A Landau-level droplet of nine spin-polarized fermions at L = 62 with second-level Coulomb repulsion: bounds from smaller clusters

Nine spin-polarized fermions in the plane are restricted to one Landau level, with orbitals of angular momentum 0, 1, 2, … and total angular momentum L = 62, which leaves 1,549 states. A pair of relative angular momentum m (odd) has the energy V_m = [(2m − 1)!!/(2m)!!] (8m − 3)(8m − 11)/[16(2m − 1)(2m − 3)], which is 1/r in the n = 1 level, scaled. Bound the least interaction energy E.

Bounds are rounded outwards (lower ones down, upper ones up), the certificate's constant down, and the first term of each S(x) up. Gaps come from the printed numbers.

The energy is Σ V_m n_m, where n_m ≥ 0 is the mean number of pairs with that m, so conditions on the n_m bound it from below. The m of the 36 pairs sum to 9/2 times the part of L that isn't in the centre of mass, so Σ m n_m ≤ 9·62/2 = 279, a mean m ≤ 31/4. The optimum, on the convex hull of V_m, is n₇ = 22.5 and n₉ = 13.5, with V₇ ≈ 0.2184 and V₉ ≈ 0.1913, so E ≥ 22.5·0.2184 + 13.5·0.1913 → 7.49.

The guiding-centre structure factor at wave number √x is a mean square. Averaged over directions, that says S(x) = 4.5 exp(x/2) + Σ n_m L_m(x) ≥ 0, with Laguerre's L_m. With the first term rounded up, that optimum has S(0.4) ≈ 5.5 + 22.5·(−0.458) + 13.5·(−0.492) ≈ −11.4. Imposing it at 19 points up to x = 5 gives 9.15, at n₁ ≈ 5.94, n₅ ≈ 14.96, n₉ ≈ 4.66, n₁₁ ≈ 3.06, n₁₅ ≈ 1.37 and n₁₇ ≈ 6.01 (rounded afterwards). The rounded certificate is V_m ≥ 0.4075 − 0.0163 m + 0.0661 L_m(0.4) + 0.0898 L_m(0.5) + 0.000953 L_m(4) + 0.00112 L_m(5) for m = 1, 3, …, 61, so E ≥ 36·0.4075 − 0.0163·279 − 0.0661·5.5 − 0.0898·5.78 − 0.000953·33.26 − 0.00112·54.83 ≥ 9.14. The unrounded certificate, which isn't printed, proves the stronger 9.15.

Clusters give another bound. Let e_k(M) be the least energy of k particles with angular momentum M. Any k of the nine have the same energy per pair as the whole, and a mean internal M ≤ 62(k − 1)/8, so the lower convex hull of e_k over all M ≤ 62 bounds that energy. Only M near the mean are listed, but the hull also takes in the others, bounded by diagonalization or by the hull for k − 1.
k = 3, mean M ≤ 31/2: for M = 11 to 20, e₃ ≥ 0.8495, 0.7437, 0.7437, 0.7316, 0.6518, 0.6518, 0.6419, 0.5885, 0.5885, 0.5809. The hull rests on M = 15 and 18, so E ≥ (36/3)·[(5/6)·0.6518 + (1/6)·0.5885] ≥ 7.69.
k = 4, mean M ≤ 93/4: for M = 19 to 28, e₄ ≥ 1.5858, 1.5417, 1.5102, 1.4134, 1.4134, 1.388, 1.3693, 1.2803, 1.2803, 1.2626. The hull rests on M = 22 and 26, so E ≥ (36/6)·[(11/16)·1.4134 + (5/16)·1.2803] ≥ 8.23.

From above, the best single configuration, in the orbitals 2, 4, 5, 6, 7, 8, 9, 10, 11, has n₁, n₃, …, n₁₅ ≈ 7.07, 4.55, 3.93, 4.15, 4.24, 3.71, 3.18, 2.42 and, from all its unrounded n_m, E ≤ 9.55. Diagonalization gives 5.50, 5.40, 6.47, 4.55, 3.34, 2.75, 2.19, 1.77 and E ≤ 9.43.
bound | largest matrix | E ≥ | gap/9.43 | time
pairs | 1 | 7.49 | 21% | –
pairs and S(x) | 1 | 9.15 | 3.0% | 30 ms
k = 3 | 33 | 7.69 | 18% | 10 ms
k = 4 | 225 | 8.23 | 13% | 50 ms

For L = 59 to 64, the best of these methods, rerun at each L, put E in [9.37, 9.62], [9.30, 9.54], [9.22, 9.47], [9.15, 9.43], [9.08, 9.33], [9.00, 9.28].